The transverse-field Ising model on a ring of 16 with third-neighbour bonds, at Γ = 2

With Pauli matrices on 16 sites, H = C − Γ Σ Xᵢ and C = Σ J ZᵢZⱼ over 32 bonds:
J = 2 on 1–14, 2–3, 3–16, 4–5, 4–7, 6–9, 7–10, 13–16
J = 1 on 1–2, 1–4, 1–16, 2–15, 3–6, 5–6, 5–8, 6–7, 7–8, 8–11, 11–12, 12–15, 15–16
J = −1 on 2–5, 3–4, 8–9, 9–10, 9–12, 10–11, 10–13, 11–14, 12–13, 13–14, 14–15
Bound the lowest energy E₀.

Bounds are rounded outwards (lower ones down, upper ones up), and the values g(b) are rounded down before they are summed. Errors come from the printed bounds.

C is least, −26, in 14 configurations, such as {3,4,8…15} down, which frustrates 1–2, 1–16, 5–6, 6–7, 8–11, 11–12, 12–15. So −26 − 16×2 = −58 ≤ E₀ ≤ −32, the energy with every X = 1. Give each site half of its bonds' energy, of size at most ½Σ|J|. Xᵢ anticommutes with that, so E₀ ≥ −4×√(2² + 2²) − 8×√(2² + 2.5²) − 4×√(2² + 3²) ≥ −51.349. That ignores frustration. Sharing out only 0.7C, and bounding the rest by C's minimum, E₀ ≥ −0.3×26 − 4×√(2² + 1.4²) − 8×√(2² + 1.75²) − 4×√(2² + 2.1²) ≥ −50.426.

No off-diagonal element is positive, so E₀ ≥ min Hψ/ψ over configurations, for any ψ > 0 (Barta). Take ψ = r^(C/2) with r = 0.8083. If flipping site i raises C by 2bᵢ, then Hψ/ψ = Σ g(bᵢ) with g(b) = −b/2 − 2×0.8083ᵇ, which is at least −3.558 at b = 6, −3.191 at 5, −2.854 at 4, −2.557 at 3, −2.307 at 2, −2.117 at 1, −2 at 0, −1.975 at −1, −2.062 at −2, −2.288 at −3, −2.686 at −4, −3.297 at −5, −4.172 at −6. The worst configuration at 8 of the 27 values of C:
C | configurations | down spins of the worst | Hψ/ψ
−26 | 14 | {3,4,8…15} | 2g(6) + 4g(5) + 2g(4) + 2g(3) + 2g(2) + 2g(1) + 2g(0) ≥ −43.55
−24 | 20 | {3,4,6,8,9,10,11,13,14,15} | 2g(6) + 3g(5) + 3g(4) + 2g(3) + 2g(2) + g(1) + g(0) + 2g(−1) ≥ −43.046
−22 | 62 | {1,3,4,8…13,15} | 2g(6) + 3g(5) + 2g(4) + 3g(3) + g(2) + g(1) + 2g(0) + g(−1) + g(−2) ≥ −42.529
−8 | 4060 | {3,8,9,10,12,13,15} | g(5) + 3g(4) + 3g(3) + 2g(2) + g(1) + 2g(0) + g(−1) + g(−3) + g(−5) + g(−6) ≥ −41.887
0 | 6344 | {4,8,9,10,12,14} | g(5) + 3g(4) + g(3) + g(2) + 2g(1) + g(0) + 2g(−1) + g(−2) + g(−3) + g(−5) + 2g(−6) ≥ −42.792
10 | 2890 | {4,8,10,11,12,14} | 2g(4) + g(3) + 3g(1) + 2g(0) + 2g(−2) + g(−3) + 3g(−5) + 2g(−6) ≥ −43.263
24 | 20 | {4,5,7,8,10,12,14} | g(1) + 2g(0) + 2g(−1) + 2g(−2) + g(−3) + 2g(−4) + 4g(−5) + 2g(−6) ≥ −43.383
26 | 14 | {1,4,5,7,8,10,12,14} | 2g(0) + 2g(−1) + 2g(−2) + 2g(−3) + 2g(−4) + 4g(−5) + 2g(−6) ≥ −43.554
The other 19 values of C give at least −43.34, so Barta's bound is E₀ ≥ −43.554.

The eigenvector certifies −39.60803 ≤ E₀ ≤ −39.60802. It has mean X ≈ 0.73, and weight ≈ 0.10 on the 14 minima of C. Optimized Barta and Rayleigh bounds, with sizes counted after symmetry, and errors from that upper end relative to the 7.60802 that it gains below −32:
  log ψ ∝ C (1 parameter, 0.1 s): −43.543 (52%) and −38.984 (8.2%)
  a weight per bond (18 parameters, 0.3 s): −42.964 (44%) and −39.098 (6.7%)
  + ZᵢZⱼ at distance 2 (42 parameters, 3 s): −40.709 (14%) and −39.506 (1.3%)
  + all ZᵢZⱼ (64 parameters, 2 s): −40.492 (12%) and −39.556 (0.68%)
  + any function of each bᵢ (86 parameters, 12 s): −40.162 (7.3%) and −39.575 (0.43%)
Minimizing ⟨H⟩ subject only to ⟨O†O⟩ ≥ 0 needs no enumeration. It gives −40.762 (15%; 200 moments) with O spanned by 1 and single Paulis and −40.762 (15%; 617 moments, 0.2 s) with bond ZZ too.

The two simple lower bounds at other fields, each retuned, with wC shared out among the sites and the rest bounded by C's minimum:
Γ | w | anticommutation ≥ | r | Barta ≥ | E₀ ≤
0.25 | 0.1 | −29.08 | 0.55 | −27.13 | −26.53
1 | 0.35 | −38.22 | 0.715 | −32.73 | −30.32
3 | 1 | −62.64 | 0.858 | −56.58 | −52.83
10 | 1 | −165.02 | 0.9517 | −162.89 | −161.40